BHe⁶⁺ at a bond length of 2, 5gδ state: a lower bound for an excited state, by cutting at its nodes

An electron moves around two fixed nuclei on the z axis: A, of charge 5, at z = −1, and B, of charge 2, at z = 1. The boron nucleus is A, not B. The electron's distances are a from A and b from B. In atomic units, without the constant Coulomb energy between A and B,
  H = −∇²/2 + V, with V = −5/a − 2/b.
Use the prolate spheroidal coordinates λ = (a + b)/2 and μ = (a − b)/2, and let p = λ² − μ², so that λ ≥ 1, −1 ≤ μ ≤ 1 and V = 3μ/p − 7λ/p. The eigenfunctions with angular momentum 2 about the axis can be taken to be (x + iy)² times a function of λ times a function of μ. E is the energy of the one with no nodes in λ and two nodes in μ, named here by its united-atom limit. Numerically, E ≈ −0.993771 (computed). The task is to prove E ≥ −0.9944 without a basis set.

With the factor (x + iy)² taken out, 2p(H + 0.9944) acts as the sum of
  L = −(λ² − 1)∂²/∂λ² − 6λ∂/∂λ + 1.9888λ² − 14λ and
  M = −(1 − μ²)∂²/∂μ² + 6μ∂/∂μ + 6μ − 1.9888μ².
Let F be L's eigenvalue with no nodes, and G be M's with two nodes. If −0.9944 is replaced by a higher energy, F + G falls, because p > 0, and it vanishes at E. So the claim is that F + G ≥ 0. Numerically F ≈ −13.2881 and G ≈ 13.3024, so the two lower bounds can afford to lose 0.0143 between them.

To bound an eigenvalue with n nodes, cut the range at any n points. Vanishing there is n conditions, so by the min–max principle the eigenvalue is at least the lowest of the pieces' own lowest eigenvalues, for functions that vanish at the cuts. Nothing is lost if the cuts are at the true nodes. By Barta's inequality, a piece's lowest eigenvalue is at least the infimum of w = Lφ/φ, or Mφ/φ, for any smooth φ that is positive inside it. Take φ to be exp(−S) times a factor that vanishes at the cuts, with separate coefficients in S on each piece. Each round works on one variable, and first tries moving its cuts, if any are free to move. If there are none, or that wins back too little of the loss, it adds a term instead. The terms to try are drawn at random from a short list, with some constants sized from the computed mean of λ. They are judged by the total over the pieces, since moving the cuts can share out a gain. Optimized values are only computed. The losses come from the printed numbers, as does the final percentage, which is rounded up.

λ needs no cut.
On λ ≥ 1, with φ = exp(−αλ),
  w = −α²(λ² − 1) + (6α − 14)λ + 1.9888λ².
The best choice is α ≈ 0.894, for which inf w ≈ −14.87.

First cut μ at the nodes of the united atom's spherical harmonic, μ = −0.38 and 0.38. With only μ in S, some piece has no bound (computed), so include μ² too.
On −1 ≤ μ ≤ −0.38, with φ = (−0.38 − μ) exp(−αμ − βμ²),
  w = 2β(1 − μ²) + (6 − 6α)μ − (12β + 1.9888)μ² − 2α(1 − μ²)/(−0.38 − μ) − 6μ/(−0.38 − μ) − 4βμ(1 − μ²)/(−0.38 − μ) − (1 − μ²)(α + 2βμ)².
The best choice is α ≈ 1.32 and β ≈ 0.092, for which inf w ≈ 8.5.
On −0.38 ≤ μ ≤ 0.38, with φ = (0.38 + μ)(0.38 − μ) exp(−αμ − βμ²),
  w = 2β(1 − μ²) + (6 − 6α)μ − (12β + 1.9888)μ² − (14μ² − 2)/((0.38 + μ)(0.38 − μ)) − 4αμ(1 − μ²)/((0.38 + μ)(0.38 − μ)) − 8βμ²(1 − μ²)/((0.38 + μ)(0.38 − μ)) − (1 − μ²)(α + 2βμ)².
The best choice is α ≈ 0.125 and β ≈ −0.187, for which inf w ≈ 13.4.
On 0.38 ≤ μ ≤ 1, with φ = (μ − 0.38) exp(−αμ − βμ²),
  w = 2β(1 − μ²) + (6 − 6α)μ − (12β + 1.9888)μ² + 2α(1 − μ²)/(μ − 0.38) + 6μ/(μ − 0.38) + 4βμ(1 − μ²)/(μ − 0.38) − (1 − μ²)(α + 2βμ)².
The best choice is α ≈ −1.37 and β ≈ 0.391, for which inf w ≈ 17.2.

Round 1. The bounds lose 1.6 on F and 4.8 on G, so work on G. The lowest piece is −1 ≤ μ ≤ −0.38. A piece's level rises as it shrinks, so adjust the cuts numerically, towards equal bounds. Rounded, the new cuts are at μ = −0.502 and 0.2455, and inf w on the pieces is 13.208, 13.213 and 13.208.

Round 2. The bounds lose 1.6 on F and 0.094 on G, so work on F. The best S is about 0.9λ, for which w is −7.2, −11.7, −14.8, 10.6 and 198.4 at λ = 1.1, 2, 3.8, 8.3 and 17.1. Try another term in S:
  term | inf w
  ln(λ) | −13.424
  λ² | not tried, as it would send w to −∞ for large λ
  1/(5 + λ) | −13.615
  ln(5 + λ) | −14.170
  λ³ | not tried, as it would send w to −∞ for large λ
Keep ln(λ), so that S = αλ + β ln(λ).

Round 3. The bounds lose 0.14 on F and 0.094 on G, so work on F. The best S is about 1.335λ − 1.57 ln(λ), for which w is −13.33, −13.17, −13.42, −9.72 and 20.88 at λ = 1.1, 2, 3.8, 8.3 and 17.1. Try another term in S:
  term | inf w
  1/(5 + λ) | −13.3000
  1/(1 + λ) | −13.3937
  ln(1 + λ) | −13.2978
  λ² | not tried, as it would send w to −∞ for large λ
  λ³ | not tried, as it would send w to −∞ for large λ
Keep ln(1 + λ), so that S = αλ + β ln(λ) + γ ln(1 + λ).

Round 4. The bounds lose 0.0097 on F and 0.094 on G, so work on G. An attempt to move the cuts gains little. The piece whose bound is furthest below its own computed level is 0.2455 ≤ μ ≤ 1, where the best S is about −0.6415μ + 0.217μ², for which w is 23.464, 13.412, 13.232, 13.337 and 13.287 at μ = 0.28, 0.45, 0.62, 0.79 and 0.94. Try another term in S:
  term | inf w on each piece
  μ⁶ | 13.279, 13.213, 13.312
  1/(2 + μ) | 13.281, 13.218, 13.347
  ln(2 − μ) | 13.291, 13.221, 13.325
  ln(1 + μ²) | 13.294, 13.215, 13.346
  μ⁴ | 13.285, 13.215, 13.328
Keep ln(1 + μ²), which has the highest total, so that S = αμ + βμ² + γ ln(1 + μ²).

Round 5. The bounds lose 0.0097 on F and 0.087 on G, so work on G. The lowest piece is −0.502 ≤ μ ≤ 0.2455. A piece's level rises as it shrinks, so adjust the cuts numerically, towards equal bounds. Rounded, the new cuts are at μ = −0.50207 and 0.24353, and inf w on the pieces is 13.2971, 13.2969 and 13.2968.

Round 6. The bounds lose 0.0097 on F and 0.0056 on G, so work on F. The best S is about 1.410248λ − 1.26018 ln(λ) − 0.729 ln(1 + λ), for which w is −13.2861, −13.2764, −13.2968, −13.1470 and −12.6188 at λ = 1.1, 2, 3.8, 8.3 and 17.1. Try another term in S:
  term | inf w
  ln(5 + λ) | −13.2885
  1/(1 + λ) | −13.2881
  1/λ | −13.2884
Keep 1/(1 + λ), so that S = αλ + β ln(λ) + γ ln(1 + λ) + δ/(1 + λ).

The bounds are now about −13.2881 and 13.2968, whose sum is safely positive. So it is enough to prove F ≥ −13.292 and G ≥ 13.292. On each piece, try subsets of the terms, and keep the fewest that leave room for rounding. Round their coefficients one at a time, optimizing the rest again. With these rounded coefficients, each piece's inequality is one for a polynomial on an interval, and is proved by Bernstein subdivision:
  λ ≥ 1: φ = exp(−S) with S = 1.4083λ − 1.146 ln(λ) − 0.8 ln(1 + λ) + 0.3/(1 + λ) gives w ≥ −13.292
  −1 ≤ μ ≤ −0.50207: φ = (−0.50207 − μ) exp(−S) with S = 3.06μ + 0.26μ² + ln(1 + μ²) gives w ≥ 13.292
  −0.50207 ≤ μ ≤ 0.24353: φ = (0.24353 − μ)(0.50207 + μ) exp(−S) with S = 0.601μ − 0.075μ² gives w ≥ 13.292
  0.24353 ≤ μ ≤ 1: φ = (μ − 0.24353) exp(−S) with S = −1.072μ + 0.12μ² + 0.6 ln(1 + μ²) gives w ≥ 13.292
Hence F + G ≥ 0, and E ≥ −0.9944, which is within 0.064% of the computed E.